Frustrated array of π junctions on the breathing pyrochlore lattice: moment bootstrap

On the infinite breathing pyrochlore lattice (up and down tetrahedra share corners), each site has a phase θ and an integer charge n = −i∂/∂θ. A site has 3 up bonds and 3 down bonds. With θ_ij = θ_i − θ_j,
H = ½ Σ n_i² + (1/3) Σ_up cos θ_ij + (2/3) Σ_down cos θ_ij.
Bound the ground-state energy per site, e.

Bounds and proved ranges are rounded outwards (lower ends down, upper ends up). Gaps come from the rounded bounds.

A first lower bound is an uncertainty relation. Let C + iS = −(1/3) Σ_up exp i(θ − θ_j) − (2/3) Σ_down exp i(θ − θ_j) around a site, so that C² + S² ≤ 9. For A = n − i(1/3)S, A†A ≥ 0 reads n² ≥ (1/3)C − (1/9)S². A site's energy is at least ½n² − ½C ≥ (1/18)C² − (1/3)C − 1/2, so e ≥ −1.

Trial states give the upper bounds −0.074 from a mean-field product with |⟨exp iθ⟩| = 0.68; −0.139 from a product of clusters of 4 sites.

The bootstrap works with the moments of a large periodic lattice's ground state, which stays a ground state when averaged over the space group, complex conjugation, the global phase and (θ, n) → (−θ, −n). Let 1 be a neighbour of site 0 across an up bond and 2 be a neighbour across a down bond, with a prime for another such neighbour, and average over the choices. Products are Weyl-ordered. Then
e = ½⟨n²⟩ + ½⟨cos(θ₀ − θ₁)⟩ + ⟨cos(θ₀ − θ₂)⟩.
Minimizing this under constraints that the ground state obeys gives a lower bound. For any operators O, the matrix ⟨O†O′⟩ is positive (positivity), and ⟨[H, O]⟩ = 0 (stationarity). As no O can lower the energy, the matrix G(O, O′) = ½⟨O†[H, O′] + O′†[H, O]⟩ is positive too (stability). For example,
⟨[H, n₀ exp i(θ₀ − θ₁)]⟩ = 1/6 + (1/3)⟨cos(θ₁ − θ₁′)⟩ + ⟨cos(θ₁ − θ₂)⟩ − ⟨n₀n₁ cos(θ₀ − θ₁)⟩ + ⟨n₀² cos(θ₀ − θ₁)⟩ − (1/6)⟨cos(2θ₀ − 2θ₁)⟩ − (1/3)⟨cos(2θ₀ − θ₁ − θ₁′)⟩ − ⟨cos(2θ₀ − θ₁ − θ₂)⟩ = 0
⟨[H, n₀ exp i(θ₀ − θ₂)]⟩ = 1/3 + ½⟨cos(θ₁ − θ₂)⟩ + (2/3)⟨cos(θ₂ − θ₂′)⟩ − ⟨n₀n₂ cos(θ₀ − θ₂)⟩ + ⟨n₀² cos(θ₀ − θ₂)⟩ − (1/3)⟨cos(2θ₀ − 2θ₂)⟩ − ½⟨cos(2θ₀ − θ₁ − θ₂)⟩ − (2/3)⟨cos(2θ₀ − θ₂ − θ₂′)⟩ = 0
G(n, n) = −½⟨cos(θ₀ − θ₁)⟩ − ⟨cos(θ₀ − θ₂)⟩
G(exp(iθ), exp(iθ)) = 1/2
G(n exp(iθ), n exp(iθ)) = 1/8 + (3/2)⟨n²⟩ − ½⟨cos(θ₀ − θ₁)⟩ − ⟨cos(θ₀ − θ₂)⟩
G(exp(iθ), n exp(iθ)) = 1/4 + ⟨n²⟩

The first rung is positivity for the operators 1, n₀, and n_j and exp ±iθ_0j for the 6 neighbours j of site 0. Later rungs add stationarity and stability, which grow with the moments in use, and these groups of operators (not counting any that the first rung has):
phases (25 operators): exp iθ within two steps
far (66 operators): n and exp iθ_ij on bonds with an end within one step
two-step (66 operators): exp iθ_ik for two-step paths ijk that contain site 0
doubles (12 operators): exp 2iθ_ij on bonds at site 0
kicks (38 operators): exp iθ_i times 1, n_i, n_j or exp iθ_ij on the same bonds
currents (24 operators): n_i exp ±iθ_ij there
Each dual certificate is checked in interval arithmetic. Its residual is controlled by a priori bounds from ⟨n²⟩ ≤ 3.1, which holds because e is at most the energy of n = 0.

Each row keeps the earlier constraints. Where there was a choice, the first column shows the gap that each candidate would leave, and the best was taken. Gaps to −0.139 are relative to the best trial state's gain over the state n = 0, which is 0.139.
gap if added | added | moments | largest matrix | e ≥ | gap | seconds (other candidates excluded)
– | first rung | 15 | 20 | −0.290 | 109% | 0.01
phases 109%, far 105%, two-step 86%, doubles 109%, kicks 66%, currents 68%, stationarity 109%, stability 109% | kicks | 53 | 38 | −0.231 | 66% | 0.03
phases 66%, far 66%, two-step 66%, doubles 66%, currents 66%, stationarity 65%, stability 66% | stationarity | 53 | 38 | −0.230 | 65% | 0.04
phases 65%, far 65%, two-step 65%, doubles 65%, currents 63%, stability 65% | currents | 71 | 44 | −0.227 | 63% | 0.07
phases 63%, far 63%, two-step 61%, doubles 61%, stability 60% | stability | 246 | 44 | −0.223 | 60% | 0.2
phases 60%, far 60%, two-step 58%, doubles 58% | two-step | 601 | 110 | −0.220 | 58% | 1
phases 58%, far 58%, doubles 56% | doubles | 703 | 122 | −0.217 | 56% | 2
phases 55%, far 55% | phases | 864 | 122 | −0.216 | 55% | 2
– | far | 1292 | 176 | −0.216 | 55% | 5
The last rung has 135 stationarity equations. Its gap is 62% without currents, 59% without stability, 58% without doubles, 57% without stationarity, 56% without two-step and still 55% without any one of phases, kicks or far.

Some optimal moments of the first and last rungs follow. They are uncertified, and quantities at an optimum use their unrounded values. Extremizing a moment on the last rung, with the energy held below the best trial state's, proves a range for it. A dash marks a first-rung moment that isn't in e, or a range that wasn't calculated.
moment | first rung | last rung | proved range
⟨n²⟩ | 0.16 | 0.21 | 0.10 to 0.44
⟨cos(θ₀ − θ₁)⟩ | −0.25 | −0.20 | −0.24 to −0.03
⟨cos(θ₀ − θ₂)⟩ | −0.25 | −0.22 | −0.25 to −0.13
⟨n₀n₁⟩ | – | −0.024 | –
⟨cos(2θ₀ − 2θ₁)⟩ | – | 0.082 | –
At the last optimum, G(exp(iθ), n exp(iθ))² ≤ G(exp(iθ), exp(iθ)) G(n exp(iθ), n exp(iθ)) reads 0.462² ≤ 0.500 × 0.765. In all, −0.216 ≤ e ≤ −0.139. Fitted to the last rung's moments, the operator A ≈ n₀ + 0.25i Σ_up sin θ_0j + 0.38i Σ_down sin θ_0j − 0.019i Σ_up sin 2θ_0j − 0.023i Σ_down sin 2θ_0j has ⟨A†A⟩ = 0.0013 before rounding, against 0.21 for its first term alone, so its square is a nearly tight constraint.

With kicks, stationarity, currents, stability and two-step added, at other Josephson couplings:
factor | e ≥ | trial state's e | ⟨n²⟩
1/4 | −0.0215 | −0.0154 | 0.023 to 0.070
1/2 | −0.074 | −0.048 | 0.05 to 0.20
2 | −0.58 | −0.43 | 0.21 to 0.69
4 | −1.37 | −1.13 | 0.40 to 0.97